Masses 1, 1 and 5 with charges 2, 2 and 1 in a 2D trap, at coupling 0.2

In the 2D continuum (ħ = 1), with no exchange symmetry imposed,
H = p₁²/2 + p₂²/2 + p₃²/10 + r₁² + r₂² + r₃²/2 + 0.8/r₁₂ + 0.4/r₁₃ + 0.4/r₂₃.
Bound the lowest energy E.

Final and intermediate bounds are rounded outwards (lower ones down, upper ones up), with their coefficients rounded in the safe direction. Gaps come from the printed bounds.

1. No repulsion. Dropping the positive repulsion leaves independent oscillators, so E ≥ (√2 + √2 + √5/5) ≥ 3.275.

2. Tangents. By convexity in r², g/r ≥ 3g/(2d) − gr²/(2d³):
d = 1.4: 0.8/r₁₂ ≥ 0.8571 − 0.292r₁₂²/2
d = 1.2: 0.4/r₁₃ ≥ 0.5 − 0.232r₁₃²/2
d = 1.2: 0.4/r₂₃ ≥ 0.5 − 0.232r₂₃²/2
The potential is then at least 1.8571 + Σ Kᵢⱼrᵢ·rⱼ/2, with K = [1.476, 0.292, 0.232; 0.292, 1.476, 0.232; 0.232, 0.232, 0.536].

3. A sum of squares. For symmetric B and the mass matrix M, Σ ‖(∇ⱼ + (Br)ⱼ)ψ‖²/(2mⱼ) ≥ 0 says that the kinetic energy plus r·BM⁻¹Br/2 is at least Σ Bᵢᵢ/mᵢ. B = [1.2, 0.12, 0.14; 0.12, 1.2, 0.14; 0.14, 0.14, 1.56] leaves
K − BM⁻¹B = [0.01768, 0.00008, 0.00352; 0.00008, 0.01768, 0.00352; 0.00352, 0.00352, 0.01008],
which is diagonally dominant, hence nonnegative. Dropping it, E ≥ 1.8571 + (1.2 + 1.2 + 1.56/5) ≥ 4.569.

4. A Gaussian trial state. In exp(−r·Cr/20), ⟨pᵢ²⟩ = Cᵢᵢ/10, and each Cartesian component has the covariance 5C⁻¹. A component of rᵢⱼ has the variance σ² = 5(C⁻¹ᵢᵢ + C⁻¹ⱼⱼ − 2C⁻¹ᵢⱼ), and ⟨1/rᵢⱼ⟩ = √(π/2)/σ. Take C = [11, 2, 2; 2, 11, 2; 2, 2, 14], whose leading minors are 11, 117, 1566, with C⁻¹ = [150, −24, −18; −24, 150, −18; −18, −18, 117]/1566.
Kinetic energy: 0.05(11 + 11 + 14/5) = 1.24
Trap: 5(2·150 + 2·150 + 117)/1566 ≤ 2.2893
Repulsion: √(156.6π)·(0.8/√348 + 0.4/√303 + 0.4/√303) ≤ 1.9706
So E ≤ 1.24 + 2.2893 + 1.9706 ≤ 5.500.

Result: 4.569 ≤ E ≤ 5.500. The gap is 41.8% of the trial energy's rise above step 1, 2.225.

Second case. With no exchange symmetry imposed,
H = p₁²/2 + p₂²/2 + p₃²/10 + r₁² + r₂² + r₃²/2 + 2/r₁₂ + 1/r₁₃ + 1/r₂₃.

1. No repulsion. As in the last case.

2. Tangents. By convexity in r², g/r ≥ 3g/(2d) − gr²/(2d³):
d = 1.6: 2/r₁₂ ≥ 1.875 − 0.489r₁₂²/2
d = 1.5: 1/r₁₃ ≥ 1 − 0.297r₁₃²/2
d = 1.5: 1/r₂₃ ≥ 1 − 0.297r₂₃²/2
The potential is then at least 3.875 + Σ Kᵢⱼrᵢ·rⱼ/2, with K = [1.214, 0.489, 0.297; 0.489, 1.214, 0.297; 0.297, 0.297, 0.406].

3. A sum of squares. B = [1.06, 0.23, 0.19; 0.23, 1.06, 0.19; 0.19, 0.19, 1.24] leaves
K − BM⁻¹B = [0.03028, −0.00582, 0.00478; −0.00582, 0.03028, 0.00478; 0.00478, 0.00478, 0.02628],
which is diagonally dominant, hence nonnegative. Dropping it, E ≥ 3.875 + (1.06 + 1.06 + 1.24/5) = 6.243.

4. A Gaussian trial state. Take C = [10, 3, 2; 3, 10, 2; 2, 2, 9], whose leading minors are 10, 91, 763, with C⁻¹ = [86, −23, −14; −23, 86, −14; −14, −14, 91]/763.
Kinetic energy: 0.05(10 + 10 + 9/5) = 1.09
Trap: 5(2·86 + 2·86 + 91)/763 ≤ 2.8506
Repulsion: √(76.3π)·(2/√218 + 1/√205 + 1/√205) ≤ 4.2599
So E ≤ 1.09 + 2.8506 + 4.2599 ≤ 8.201.

Result: 6.243 ≤ E ≤ 8.201. The gap is 39.7% of the trial energy's rise above step 1, 4.926.

Third case. With no exchange symmetry imposed,
H = p₁²/2 + p₂²/2 + p₃²/10 + r₁² + r₂² + r₃²/2 + 4/r₁₂ + 2/r₁₃ + 2/r₂₃.

1. No repulsion. As in the last case.

2. Tangents. By convexity in r², g/r ≥ 3g/(2d) − gr²/(2d³):
d = 1.8: 4/r₁₂ ≥ 3.3333 − 0.686r₁₂²/2
d = 1.8: 2/r₁₃ ≥ 1.6666 − 0.343r₁₃²/2
d = 1.8: 2/r₂₃ ≥ 1.6666 − 0.343r₂₃²/2
The potential is then at least 6.6665 + Σ Kᵢⱼrᵢ·rⱼ/2, with K = [0.971, 0.686, 0.343; 0.686, 0.971, 0.343; 0.343, 0.343, 0.314].

3. A sum of squares. B = [0.89, 0.38, 0.23; 0.38, 0.89, 0.23; 0.23, 0.23, 0.97] leaves
K − BM⁻¹B = [0.02392, −0.00098, 0.00628; −0.00098, 0.02392, 0.00628; 0.00628, 0.00628, 0.02002],
which is diagonally dominant, hence nonnegative. Dropping it, E ≥ 6.6665 + (0.89 + 0.89 + 0.97/5) ≥ 8.640.

4. A Gaussian trial state. Take C = [8, 4, 3; 4, 8, 3; 3, 3, 6], whose leading minors are 8, 48, 216, with C⁻¹ = [39, −15, −12; −15, 39, −12; −12, −12, 48]/216.
Kinetic energy: 0.05(8 + 8 + 6/5) = 0.86
Trap: 5(2·39 + 2·39 + 48)/216 ≤ 4.7223
Repulsion: √(21.6π)·(4/√108 + 2/√111 + 2/√111) ≤ 6.2982
So E ≤ 0.86 + 4.7223 + 6.2982 ≤ 11.881.

Result: 8.640 ≤ E ≤ 11.881. The gap is 37.7% of the trial energy's rise above step 1, 8.606.